Valence bonds for a Heisenberg magnet on a graph of six sites and six bonds

Site i has spin sᵢ and spin vector Sᵢ (ħ = 1). Enclose the lowest level E₀ of total spin 0, for
  (a) H = S₁·S₂ + S₂·S₃ + S₃·S₄ + S₃·S₅ + S₃·S₆ + S₅·S₆, with all spins 1/2
  (b) H = S₁·S₂ + 2S₂·S₃ + 2S₃·S₄ + S₃·S₅ + S₃·S₆ + S₅·S₆, with all spins 1/2
  (c) H = 2S₁·S₂ + 2S₂·S₃ + S₃·S₄ + S₃·S₅ + S₃·S₆ + 5S₅·S₆, with all spins 1/2
  (d) H = 2S₁·S₂ + S₂·S₃ + S₃·S₄ + 2S₃·S₅ + 2S₃·S₆ + 2S₅·S₆, with all spins 1/2

(a) Let (i j) be the singlet ↑ᵢ↓ⱼ − ↓ᵢ↑ⱼ. A basis is a = (1 2)(3 4)(5 6), b = (1 6)(2 3)(4 5), c = (1 2)(3 6)(4 5), d = (1 4)(2 3)(5 6), e = (1 6)(2 5)(3 4). The operator Tᵢⱼ = ½ − 2Sᵢ·Sⱼ is 1 minus the swap, and crossed bonds reduce by (1 3)(2 4) = (1 2)(3 4) + (1 4)(2 3). It turns a, b, c, d, e into
  T₁₂: 2a, −c, 2c, −a, −a
  T₂₃: −d, 2b, −b, 2d, −b
  T₃₄: 2a, −e, −a, −a, 2e
  T₃₅: a + c, b + e, a + c, −a − b − c − e, b + e
  T₃₆: −c, −c, 2c, a + b + c + d + e, a + b + c + d + e
  T₅₆: 2a, −d, −a, 2d, −a
Here H = 3/2 + K/2 with K = −T₁₂ − T₂₃ − T₃₄ − T₃₅ − T₃₆ − T₅₆, and
  Ka = −7a + d
  Kb = −3b + 2c + d
  Kc = a + b − 5c
  Kd = 2a − 5d
  Ke = a − b − c − d − 4e

The characteristic polynomial is x⁵ + 24x⁴ + 222x³ + 988x² + 2109x + 1716 = (x + 4)(x² + 8x + 13)(x² + 12x + 33). The factor x² + 12x + 33 first vanishes at −6 − √3 ≈ −7.73 and x² + 8x + 13 first vanishes at −4 − √3 ≈ −5.73. The lowest root is −6 − √3 ≈ −7.7321. Hence E₀ = −3/2 − √3/2 ≈ −2.3660. The best single pairing, (1 2)(3 4)(5 6), has −9/4, so resonance supplies about 4.9% of E₀.

(b) Here H = 2 + K/2 with K = −T₁₂ − 2T₂₃ − 2T₃₄ − T₃₅ − T₃₆ − T₅₆, and
  Ka = −9a + 2d
  Kb = −5b + 2c + d + e
  Kc = 2a + 2b − 5c
  Kd = 3a − 7d
  Ke = a − c − d − 6e

The characteristic polynomial is x⁵ + 32x⁴ + 394x³ + 2336x² + 6665x + 7296 = (x² + 16x + 57)(x³ + 16x² + 81x + 128). At x = −8 − u, x³ + 16x² + 81x + 128 is −(u³ + 8u² + 17u + 8), which has no zero for u ≥ 0. The lowest root is −8 − √7 ≈ −10.6458. Hence E₀ = −2 − √7/2 ≈ −3.3229. The best single pairing, (1 2)(3 4)(5 6), has −3, so resonance supplies about 9.7% of E₀.

(c) Here H = 3 + K/2 with K = −2T₁₂ − 2T₂₃ − T₃₄ − T₃₅ − T₃₆ − 5T₅₆, and
  Ka = −17a + 2d
  Kb = −5b + 3c + 5d
  Kc = 5a + 2b − 7c
  Kd = 3a − 15d
  Ke = 6a − c − d − 4e

The characteristic polynomial is x⁵ + 48x⁴ + 838x³ + 6564x² + 22885x + 28884 = (x + 4)(x² + 12x + 29)(x² + 32x + 249). The factor x² + 32x + 249 first vanishes at −16 − √7 ≈ −18.65 and x² + 12x + 29 first vanishes at −6 − √7 ≈ −8.65. The lowest root is −16 − √7 ≈ −18.6458. Hence E₀ = −5 − √7/2 ≈ −6.3229. The best single pairing, (1 2)(3 4)(5 6), has −6, so resonance supplies about 5.1% of E₀.

(d) Here H = 5/2 + K/2 with K = −2T₁₂ − T₂₃ − T₃₄ − 2T₃₅ − 2T₃₆ − 2T₅₆, and
  Ka = −12a + d
  Kb = −4b + 4c + 2d − e
  Kc = a + b − 10c
  Kd = 3a − 8d
  Ke = 2a − 3b − 2c − 2d − 6e

The characteristic polynomial is x⁵ + 40x⁴ + 610x³ + 4384x² + 14561x + 17112 = (x² + 20x + 93)(x³ + 20x² + 117x + 184). At x = −11 − u, x³ + 20x² + 117x + 184 is −(u³ + 13u² + 40u + 14). The lowest root is −10 − √7 ≈ −12.6458. Hence E₀ = −5/2 − √7/2 ≈ −3.8229. The best single pairing, (1 2)(3 4)(5 6), has −15/4, so resonance supplies about 1.9% of E₀.